Is there a gap in a qutrit chain with the moves 012 ↔ 100 and 122 ↔ 201?

Each site of an infinite chain has the states |0⟩, |1⟩, |2⟩, and H = Σhᵢ, where hᵢ acts on 3 consecutive sites as P₁ + P₂ + P₃, with orthogonal projectors on
P₁: 2|012⟩ − 3|100⟩
P₂: 3|122⟩ − |201⟩
P₃: |002⟩
Bound Δ, the infimum of the positive spectrum over all finite defects and domain walls between zero-energy states.

All bounds are rounded outwards (lower ones down, upper ones up).

The moves conserve the count N(1). Up to period 3, the repeating patterns on which no term acts are 0, 1, 2, 01, 02, 12, 011, 021, 022 and 112.

Upper bounds. H maps a finite defect in such patterns only to other shapes and positions of it, and any positive level among these is at least Δ. A search of hundreds of defects for low levels gave these examples:
- …111 002 111…, …111 0122 111… and …111 020 111… form a closed class, which stays in place. On it 130H = [[220,−60,0], [−60,157,−39], [0,−39,13]]. Here the lowest level is (65 − 3√455)/65 ≤ 0.01551.
- …111 002 000…, …111 0122 000…, …111 0201 000… and …111 020012 000… form a closed class, which stays in place. On it 130H = [[220,−60,0,0], [−60,157,−39,0], [0,−39,103,−60], [0,0,−60,40]]. Here the lowest level is at most 0.004987, a root of 1690x⁴ − 6760x³ + 8385x² − 3250x + 16.
- …111 2222 000…, …111 20122 000…, …111 21002 000…, …111 20201 000… and …111 2020012 000… form a closed class, which stays in place. On it 130H = [[117,−39,0,0,0], [−39,170,−60,−39,0], [0,−60,220,0,0], [0,−39,0,103,−60], [0,0,0,−60,40]]. Here the lowest level is at most 0.004975, a root of 16900x⁴ − 67600x³ + 81809x² − 29354x + 144.

On 4 sites, h₁+h₂ splits the strings on which it acts into connected classes:
0002 (and 4 more with this spectrum): 1
0012 0100 (and 7 more with this spectrum): [[4,−6], [−6,9]]/13, eigenvalues 0, 1
0122 0201 1002: [[157,−39,−60], [−39,13,0], [−60,0,220]]/130, characteristic polynomial (x − 1)(65x² − 130x + 2), eigenvalues (65 − 3√455)/65, 1, (65 + 3√455)/65
1222 2012 2100: [[117,−39,0], [−39,53,−60], [0,−60,90]]/130, characteristic polynomial x(65x² − 130x + 63), eigenvalues 0, (65 − √130)/65, (65 + √130)/65

On 5 sites, h₁+h₂+h₃ has these lowest classes:
00122 00201 01002: [[157,−39,−60], [−39,143,0], [−60,0,220]]/130, characteristic polynomial (x − 2)(130x² − 260x + 121), eigenvalues 0.737, 1.26, 2
01202 10002: [[4,−6], [−6,22]]/13, characteristic polynomial 13x² − 26x + 4, eigenvalues (13 − 3√13)/13, (13 + 3√13)/13
01212 10012 10100: [[4,−6,0], [−6,13,−6], [0,−6,9]]/13, eigenvalues 0, 7/13, 19/13
01220 02010 10020 (and 2 more with this spectrum): [[157,−39,−60], [−39,13,0], [−60,0,220]]/130, characteristic polynomial (x − 1)(65x² − 130x + 2), eigenvalues (65 − 3√455)/65, 1, (65 + 3√455)/65
01222 02012 02100 10022: [[157,−39,0,−60], [−39,53,−60,0], [0,−60,90,0], [−60,0,0,220]]/130, characteristic polynomial 845x⁴ − 3380x³ + 4225x² − 1690x + 18, eigenvalues 0.0109, 0.852, 1.15, 1.99
12122 12201 20101: [[9,−3,0], [−3,10,−3], [0,−3,1]]/10, eigenvalues 0, 7/10, 13/10
12222 20122 20201 21002: [[117,−39,0,0], [−39,170,−39,−60], [0,−39,13,0], [0,−60,0,220]]/130, characteristic polynomial 1300x⁴ − 5200x³ + 6383x² − 2438x + 36, eigenvalues 0.0154, 0.723, 1.22, 2.04

Lower bounds. Let εₘ be the least nonzero level of m consecutive terms with open ends. Terms more than 2 apart commute, so their products are ≥ 0, and ‖h‖ ≤ 1. Squaring the block and adding its translates, as Knabe did, then gives Δ ≥ (mεₘ − 2²)/(m − 2), which no length below makes positive. A semidefinite program also looks for a γ for which H² − γH splits into positive m-term pieces and positive distant products, so Δ ≥ γ.
m | largest matrix | εₘ ≥ | in the class of | unknowns in the program | γ | seconds
3 | 4 | 0.0109 | 01222 | 22 | fails (≈ −0.040) | 0.04
4 | 6 | 0.00498 | 012200 | 113 | fails (≈ −0.025) | 0.1
5 | 9 | 0.00497 | 1222200 | 497 | fails (≈ −0.0075) | 0.4
6 | 12 | 0.00463 | 01220001 | 2021 | fails (≈ −0.0037) | 3

So Δ ≤ 0.004975, and none of these lower bounds is positive.